Delsarte–Yudin bounds for 67 axes on ℝP² with the Hertzian repulsion max(0, 1 − r/0.7)^(5/2)

N = 67 undirected axes in ℝ³ act as classical particles. Two at an angle θ have the distance r = sin θ. The energy E sums max(0, 1 − r/0.7)^(5/2) over all 2211 pairs, and E₀ is its minimum. Particles may coincide.

Bounds are rounded outwards (lower ones down, upper ones up). Gaps and the slack on the trial come from the printed bounds, and shares of the slack are rounded so that they add up.

Write max(0, 1 − r/0.7)^(5/2) as f(t), with t = cos²θ. The zonal polynomials of ℝP² are P₁ = (3t − 1)/2, P₂ = (35t² − 30t + 3)/8, P₃ = (231t³ − 315t² + 105t − 5)/16, P₄ = (6435t⁴ − 12012t³ + 6930t² − 1260t + 35)/128, P₅ = (46189t⁵ − 109395t⁴ + 90090t³ − 30030t² + 3465t − 63)/256, … By the addition theorem, each structure factor S_k = 1 + (2/67) Σ_pairs P_k(t) is a sum of squares. For h = Σ c_k P_k,
E = 2244.5 c₀ − 33.5 h(1) + Σ_pairs (f − h) + 33.5 Σ_(k≥1) c_k S_k,
so E₀ ≥ 2244.5 c₀ − 33.5 h(1) if h ≤ f and c₁, c₂, … ≥ 0. Numerically f = 0.0326 + 0.142 P₁ + 0.185 P₂ + 0.161 P₃ + 0.108 P₄ + 0.0645 P₅ + 0.0429 P₆ + 0.0340 P₇ + 0.0273 P₈ + … No coefficient with 1 ≤ k ≤ 20 is below −10⁻⁵.

Linear programs find h, and interval arithmetic proves h ≤ f. The dual optimum (uncertified) gives a particle w partners at each contact point t, and its first negative S_k shows the least degree worth trying next. Up to degree 1 nothing beats h = 0 noticeably.
degree | t (w) with w ≥ 0.01 | f(t) | lower bound | next S_k ≤ −0.002 (k ≤ 30) | seconds
2 | 0 (29.3), 0.581 (36.7) | 0, 0.002 | 1.9 | S₃ = −20 | 0.04
3 | 0.112 (42.9), 0.717 (23.1) | 0, 0.028 | 21.9 | S₄ = −17 | 0.04
4 | 0 (18.7), 0.279 (31.5), 0.793 (15.8) | 0, 0, 0.072 | 38.38 | S₅ = −14 | 0.08
5 | 0.054 (30.5), 0.41 (22.4), 0.55 (1.7), 0.839 (11.4) | 0, 0, 0.0004, 0.119 | 45.56 | S₆ = −12 | 0.06
7 | 0.032 (23.5), 0.26 (20.4), 0.599 (14.6), 0.881 (7.4) | 0, 0, 0.003, 0.183 | 47.014 | S₈ = −8.1 | 0.1
9 | 0.016 (16.8), 0.139 (16.1), 0.36 (14), 0.604 (9.1), 0.749 (4.5), 0.899 (5.5) | 0, 0, 0, 0.003, 0.043, 0.22 | 47.763 | S₁₂ = −6.8 | 0.1
12 | 0 (7.6), …, 0.361 (13), 0.595 (8.9), 0.746 (5), 0.899 (5.4) | 0, …, 0, 0.002, 0.041, 0.22 | 47.7816 | S₁₃ = −0.28 | 0.08
30 | 0.0003 (5), …, 0.67 (5.5), 0.702 (0.8), 0.817 (2.6), 0.903 (4.7) | 0, …, 0.014, 0.023, 0.094, 0.23 | 47.8283 | – | 0.2

The best of 300 descents has, numerically, the point group Ci, 67 inequivalent sites and the Delaunay coordinations 5 (×15), 6 (×43), 7 (×9), with t from 2×10⁻⁷ to 0.918. Its S_k start 1.3×10⁻⁵, 3.0×10⁻⁵, 6.9×10⁻⁵, 0.00019, 0.00032, 0.0022, 0.0065, 0.016. Its verified energy gives 47.8283 ≤ E₀ ≤ 47.8714. Random positions average 72.01, so the correlation energy (the amount that the upper bound saves) is 24.14. Relative to the correlation energy, the gap is 190% at degree 2, 108% at 3, 39% at 4, 9.6% at 5, 3.6% at 7, 0.45% at 9, 0.37% at 12 and 0.18% at 30.

A short certificate is exactly
h = 0.030924 + 0.13406 P₁ + 0.17164 P₂ + 0.14286 P₃ + 0.08657 P₄ + 0.0416 P₅ + 0.01971 P₆ + 0.01134 P₇ + 0.00601 P₈ + 0.00174 P₉,
with h ≤ f proved on 37 subintervals. It has h(1) = 0.646454 against f(1) = 1, so E₀ ≥ 47.752. Its slack on the trial is 0.119. From unrounded values, the S_k supply 10.7% of that, including S₇ (2.1%), S₈ (2.7%) and S₉ (3.4%). The table shares out the rest, assigning the trial's pairs to the nearest local minimum of f − h.
t | P₁, P₂, P₃, P₄, P₅, P₆, P₇, P₈, P₉ | f | h | pairs | share of slack
0.016 | −0.476, 0.316, −0.212, 0.129, −0.058, −0.004, 0.056, −0.098, 0.13 | 0 | −0.000001 | 589 | 7.4%
0.139 | −0.292, −0.062, 0.258, −0.282, 0.164, 0.016, −0.161, 0.204, −0.136 | 0 | −0.000005 | 515 | 10.8%
0.359 | 0.039, −0.407, 0.174, 0.21, −0.245, −0.046, 0.233, −0.083, −0.162 | 0 | −0.000006 | 477 | 29.8%
0.604 | 0.406, −0.294, −0.35, 0.092, 0.309, 0.041, −0.248, −0.131, 0.168 | 0.003244 | 0.003239 | 290 | 18.0%
0.748 | 0.622, 0.018, −0.377, −0.334, 0.001, 0.277, 0.253, −0.007, −0.231 | 0.042554 | 0.042546 | 144 | 6.7%
0.899 | 0.849, 0.54, 0.166, −0.166, −0.367, −0.397, −0.274, −0.064, 0.147 | 0.220276 | 0.220265 | 196 | 16.6%

The same h gives E₀ ≥ 0.015462N² − 0.323227N for every N.
N | lower | upper
65 | 44.317 | 44.425
66 | 46.019 | 46.130
67 | 47.752 | 47.8714
68 | 49.516 | 49.637
69 | 51.311 | 51.445